CH₂⁷⁺ as an obtuse triangle: a lower bound from the local energy, built term by term

An electron moves around these fixed nuclei, with positions (x, y, z) in bohr:
  1: charge 6 at (−0.003, 0.001, 0)
  2: charge 1 at (0.293, 0.635, 0)
  3: charge 1 at (0.367, −0.792, 0)
E is the ground-state energy. In atomic units, without the constant repulsion between the nuclei, H = −∇²/2 + V, where V is the sum over the nuclei of −(charge)/(distance from the nucleus). Write Δ for ∇².
A variational calculation with many Gaussians gives E ≈ −20.576 (computed). The task is to prove a lower bound without a basis set.

Terms that are alike share a coefficient, and are written as sums:
  Σ is over all the nuclei
  Σ_A is over nucleus 1
  Σ_B is over nucleus 2
  Σ_C is over nucleus 3
  Σ_K is over the pair (1, 2), 0.70 apart
  Σ_L is over the pair (1, 3), 0.88 apart
  Σ_M is over the pair (2, 3), 1.4 apart
Inside a sum, a is the electron's distance from the first nucleus and b from the second. So |∇a| = 1 and Δa = 2/a, and c = ∇a·∇b is the cosine of the angle between the directions to the two nuclei. Also r² = x² + y² + z².

The local energy of φ = exp(−S) is
  W = Hφ/φ = V + ΔS/2 − |∇S|²/2.
For any state ψ, integration by parts gives ⟨ψ|H − W|ψ⟩ = ∫|∇ψ − ψ∇φ/φ|²/2 ≥ 0, so E ≥ inf W (Barta's inequality). Here S must be finite inside the region. It may have cusps, but no kink across a surface, which would add a delta function to W. W is concave in the coefficients of S, so optimizing them is a convex problem with one constraint for each configuration, and only a few constraints are active. Adding a multiple of f to S changes W at the rate Δf/2 − ∇S·∇f. It can raise the best bound by at most its coefficient times the sum of these rates, weighted by the active constraints' Lagrange multipliers. Limits are for ε → 0⁺. Where W diverges, the constraint is that its leading coefficient is not negative, and the rates are those of that coefficient. The rates use the printed coefficients. Multipliers and optimized values are only computed. The multipliers add up to 1, apart from those where W diverges, and negligible ones are left out. “Proved” means that W ≥ the bound was verified for all configurations by interval arithmetic on boxes, with 1/r as a coordinate far away, and with each pole bounded through its coefficient. Proved bounds are rounded down, and the gaps and their percentages come from the bounds and E as printed.

Start with S = α Σ_A(a) + β Σ_B(a) + γ Σ_C(a), a product of orbitals on all the nuclei. W's poles at the nuclei must not be negative, so α ≥ 6, β ≥ 1 and γ ≥ 1. But far away all the ∇a are parallel, so |∇S|² tends to at least 64, and the best bound is only −32. S needs each cusp only near its own nucleus.

Each new term comes from a scan of simple ones, with additive constants sized from the variational calculation. Every candidate in turn is added, with all the coefficients roughly optimized, and one is picked by how close its bound comes to the computed E, with a penalty for a long formula. The other candidates shown are sampled afterwards, favouring those that gain, but leaving out any that beat it or nearly tie. Pairs of the candidates shown are tried too, though some may be skipped. A pair is kept only if it looks clearly better than those tried that include the term picked and have no tiny coefficient. The search also tries dropping a term that it added earlier, or changing any additive constant in it. These tries are reported only when they are adopted.

Round 1. About 300 candidates are tried for a term δf, including these:
  f = ln(2 Σ_A(exp(−6a)) + Σ_B(exp(−6a)) + Σ_C(exp(−6a))).
  f = x²y²/(0.05 + r²)³, Δf = 2x²/(0.05 + r²)³ + 2y²/(0.05 + r²)³ − 66x²y²/(0.05 + r²)⁴ + 48r²x²y²/(0.05 + r²)⁵.
  f = Σ_L(1/(a² + b²)), Δf = Σ_L(−12/(a² + b²)² + 8a²/(a² + b²)³ + 8b²/(a² + b²)³ + 16abc/(a² + b²)³).
  f = Σ_M((a − b)⁴), Δf = Σ_M(8(a − b)³/a − 8(a − b)³/b + 24(1 − c)(a − b)²).
  f = x²y²/(0.1 + r²)³, Δf = 2x²/(0.1 + r²)³ + 2y²/(0.1 + r²)³ − 66x²y²/(0.1 + r²)⁴ + 48r²x²y²/(0.1 + r²)⁵.
  f = ln(30 Σ_A(exp(−3a)) + Σ_B(exp(−3a)) + Σ_C(exp(−3a))).
With all the coefficients optimized again:
  f | best δ | bound
  ln(2 Σ_A(exp(−6a)) + Σ_B(exp(−6a)) + Σ_C(exp(−6a))) | −0.16 | −20.84
  x²y²/(0.05 + r²)³ | no gain (meaning under about 1% of what is left to gain)
  Σ_L(1/(a² + b²)) | no gain
  Σ_M((a − b)⁴) | −0.11 | −21.80
  x²y²/(0.1 + r²)³ | no gain
  ln(30 Σ_A(exp(−3a)) + Σ_B(exp(−3a)) + Σ_C(exp(−3a))) | −1.8 | −20.70
Keep ln(30 Σ_A(exp(−3a)) + Σ_B(exp(−3a)) + Σ_C(exp(−3a))), so that S = α Σ_A(a) + β Σ_B(a) + γ Σ_C(a) + δ ln(30 Σ_A(exp(−3a)) + Σ_B(exp(−3a)) + Σ_C(exp(−3a))).
With δ = −1.8, γ = 0.03, β = 0.05 and α = 0.646, E ≥ −20.706 is proved, which leaves a gap of 0.13 to the computed E.
At the optimum, the active constraints are:
  (1) (0.34, 0.06, 0), 0.35 from nucleus 1: multiplier 0.58
  (2) (−0.097, −0.025, 0), 0.098 from nucleus 1: multiplier 0.42

Round 2. About 300 candidates are tried for a term ηf, including these:
  f = ln(Σ_A(exp(−5a)) + 0.5 Σ_B(exp(−5a)) + Σ_C(exp(−5a))).
  f = Σ_K(ln(0.1 + (a − b)²)), Δf = Σ_K(4(a − b)/(a(0.1 + (a − b)²)) − 4(a − b)/(b(0.1 + (a − b)²)) + 4(1 − c)/(0.1 + (a − b)²) + 8(a − b)²(c − 1)/(0.1 + (a − b)²)²).
  f = ln(0.05 + r²), Δf = 6/(0.05 + r²) − 4r²/(0.05 + r²)².
  f = x/(0.01 + r²)², Δf = 24r²x/(0.01 + r²)⁴ − 20x/(0.01 + r²)³.
  f = x/(0.1 + r²)², Δf = 24r²x/(0.1 + r²)⁴ − 20x/(0.1 + r²)³.
  f = ln(Σ(1/(0.02 + a²))), for which, with m for the sum, ∇m = Σ((−2a/(0.02 + a²)²)∇a), Δm = Σ(8a²/(0.02 + a²)³ − 6/(0.02 + a²)²) and Δf = Δm/m − |∇m|²/m².
  f = Σ_K(ln(a + b)), Δf = Σ_K(2/(a(a + b)) + 2/(b(a + b)) − 2(1 + c)/(a + b)²).
With all the coefficients optimized again:
  f | rates at (1), (2) | weighted sum | best η | bound
  ln(Σ_A(exp(−5a)) + 0.5 Σ_B(exp(−5a)) + Σ_C(exp(−5a))) | 15.1, −19.4 | 0.61 | 0.041 | −20.684
  Σ_K(ln(0.1 + (a − b)²)) | 20, −18 | 4.0 | 0.0042 | −20.691
  ln(0.05 + r²) | −14.7, 24.1 | 1.6 | 0.0029 | −20.699
  x/(0.01 + r²)² | 1100, 33000 | 14000 | 0.0000010 | −20.692
  x/(0.1 + r²)² | 30, 950 | 420 | 0.00021 | −20.635
  ln(Σ(1/(0.02 + a²))) | 16, −35 | −5.4 | −0.0014 | −20.696
  Σ_K(ln(a + b)) | −2.0, −1.0 | −1.6 | −0.038 | −20.655
Keep x/(0.1 + r²)², so that S = α Σ_A(a) + β Σ_B(a) + γ Σ_C(a) + δ ln(30 Σ_A(exp(−3a)) + Σ_B(exp(−3a)) + Σ_C(exp(−3a))) + ηx/(0.1 + r²)².
With η = 0.0002, δ = −1.65, γ = 0.051, β = 0.069 and α = 1.0842, E ≥ −20.637 is proved, which leaves a gap of 0.061.
At the optimum, the active constraints are:
  (1) (0.4, 0.11, 0), 0.42 from nucleus 1: multiplier 0.38
  (2) (−0.24, 0.02, 0), 0.24 from nucleus 1: multiplier 0.29
  (3) (0.11, −0.03, 0.09), 0.15 from nucleus 1: multiplier 0.26
  (4) (−0.03, −0.02, 0), 0.034 from nucleus 1: multiplier 0.07

Round 3. About 300 candidates are tried for a term ζf, including these:
  f = Σ_K(ln(a² + b²)), Δf = Σ_K(12/(a² + b²) − 4a²/(a² + b²)² − 4b²/(a² + b²)² − 8abc/(a² + b²)²).
  f = ln(Σ_A(exp(−6a)) + Σ_B(exp(−6a)) + 10 Σ_C(exp(−6a))).
  f = (x³ − 3xy²)/(0.05 + r²)², Δf = −36x³/(0.05 + r²)³ + 108xy²/(0.05 + r²)³ + 24r²x³/(0.05 + r²)⁴ − 72r²xy²/(0.05 + r²)⁴.
  f = Σ_C(ln(0.05 + a)), Δf = Σ_C(2/(a(0.05 + a)) − 1/(0.05 + a)²).
  f = Σ_L(a/(a + b)), Δf = Σ_L(2/(a(a + b)) − 2(2 + c)/(a + b)² − 2a/(b(a + b)²) + 4a(1 + c)/(a + b)³).
With all the coefficients optimized again:
  f | rates at (1), (2), (3), (4) | weighted sum | best ζ | bound
  Σ_K(ln(a² + b²)) | −1.1, −7.6, 2.9, −8.5 | −2.5 | −0.0055 | −20.624
  ln(Σ_A(exp(−6a)) + Σ_B(exp(−6a)) + 10 Σ_C(exp(−6a))) | 21, 13, 0.022, −130 | 2.7 | 0.0032 | −20.627
  (x³ − 3xy²)/(0.05 + r²)² | −39, 150, −57, −3.5 | 14 | no gain
  Σ_C(ln(0.05 + a)) | −1.1, −3.3, 3.4, 1.9 | −0.36 | −0.015 | −20.632
  Σ_L(a/(a + b)) | −2.0, −1.4, −0.32, 24 | 0.43 | 0.016 | −20.631
Keep Σ_K(ln(a² + b²)), so that S = α Σ_A(a) + β Σ_B(a) + γ Σ_C(a) + δ ln(30 Σ_A(exp(−3a)) + Σ_B(exp(−3a)) + Σ_C(exp(−3a))) + ηx/(0.1 + r²)² + ζ Σ_K(ln(a² + b²)).
With ζ = −0.006, η = 0.0002, δ = −1.5, γ = 0.052, β = 0.0862 and α = 1.532, E ≥ −20.626 is proved, which leaves a gap of 0.050.
At the optimum, the active constraints are:
  (1) (−0.207, −0.099, 0), 0.23 from nucleus 1: multiplier 0.42
  (2) (0.15, −0.01, 0), 0.15 from nucleus 1: multiplier 0.22
  (3) (0.3, 0.17, 0), 0.35 from nucleus 1: multiplier 0.2
  (4) (−0.04, 0.31, 0), 0.31 from nucleus 1: multiplier 0.09
  (5) (−0.037, −0.02, 0), 0.040 from nucleus 1: multiplier 0.07

Round 4. About 300 candidates are tried for a term κf, including these:
  f = ln(Σ(exp(−12a))), for which, with m for the sum, ∇m = Σ((−12 exp(−12a))∇a), Δm = Σ((144 − 24/a) exp(−12a)) and Δf = Δm/m − |∇m|²/m².
  f = y/(0.1 + r²), Δf = 8r²y/(0.1 + r²)³ − 10y/(0.1 + r²)².
  f = Σ_L((a − b)⁴), Δf = Σ_L(8(a − b)³/a − 8(a − b)³/b + 24(1 − c)(a − b)²).
  f = Σ_L(1/(a + b)), Δf = Σ_L(−2/(a(a + b)²) − 2/(b(a + b)²) + 4(1 + c)/(a + b)³).
One more from the sample is left out, because its weighted sum of rates is unreliable.
With all the coefficients optimized again:
  f | rates at (1), (2), (3), (4), (5) | weighted sum | best κ | bound
  ln(Σ(exp(−12a))) | 20, −6.6, 51, 46, −230 | 5.2 | 0.00068 | −20.622
  y/(0.1 + r²) | 21, 5.4, −8.4, −24, 40 | 9.0 | 0.0012 | −20.616
  Σ_L((a − b)⁴) | 5.8, 10, 4.1, −5.5, −31 | 2.8 | 0.0016 | −20.622
  Σ_L(1/(a + b)) | 3.3, −2.6, 3.8, 4.6, −22 | 0.45 | no gain
Keep y/(0.1 + r²), so that S = α Σ_A(a) + β Σ_B(a) + γ Σ_C(a) + δ ln(30 Σ_A(exp(−3a)) + Σ_B(exp(−3a)) + Σ_C(exp(−3a))) + ηx/(0.1 + r²)² + ζ Σ_K(ln(a² + b²)) + κy/(0.1 + r²).
With κ = 0.0012, ζ = −0.006, η = 0.00018, δ = −1.44, γ = 0.0453, β = 0.0905 and α = 1.711, E ≥ −20.618 is proved, which leaves a gap of 0.042.

So far, S = 1.711 Σ_A(a) + 0.0905 Σ_B(a) + 0.0453 Σ_C(a) − 1.44 ln(30 Σ_A(exp(−3a)) + Σ_B(exp(−3a)) + Σ_C(exp(−3a))) + 0.00018x/(0.1 + r²)² − 0.006 Σ_K(ln(a² + b²)) + 0.0012y/(0.1 + r²)
gives E ≥ −20.618. The gap is 0.20% of the binding energy, −E.

The search went further. Those steps are left out, as each gained little or was not proved, but they did lead to a better bound. The best one proved is E ≥ −20.615, which leaves a gap of 0.039, and comes from
  S = 1.709 Σ_A(a) + 0.088 Σ_B(a) + 0.043 Σ_C(a) − 1.44 ln(30 Σ_A(exp(−3a)) + Σ_B(exp(−3a)) + Σ_C(exp(−3a))) + 0.00016x/(0.1 + r²)² − 0.006 Σ_K(ln(a² + b²)) + 0.001y/(0.1 + r²) + 0.0000004x/(0.01 + r²)².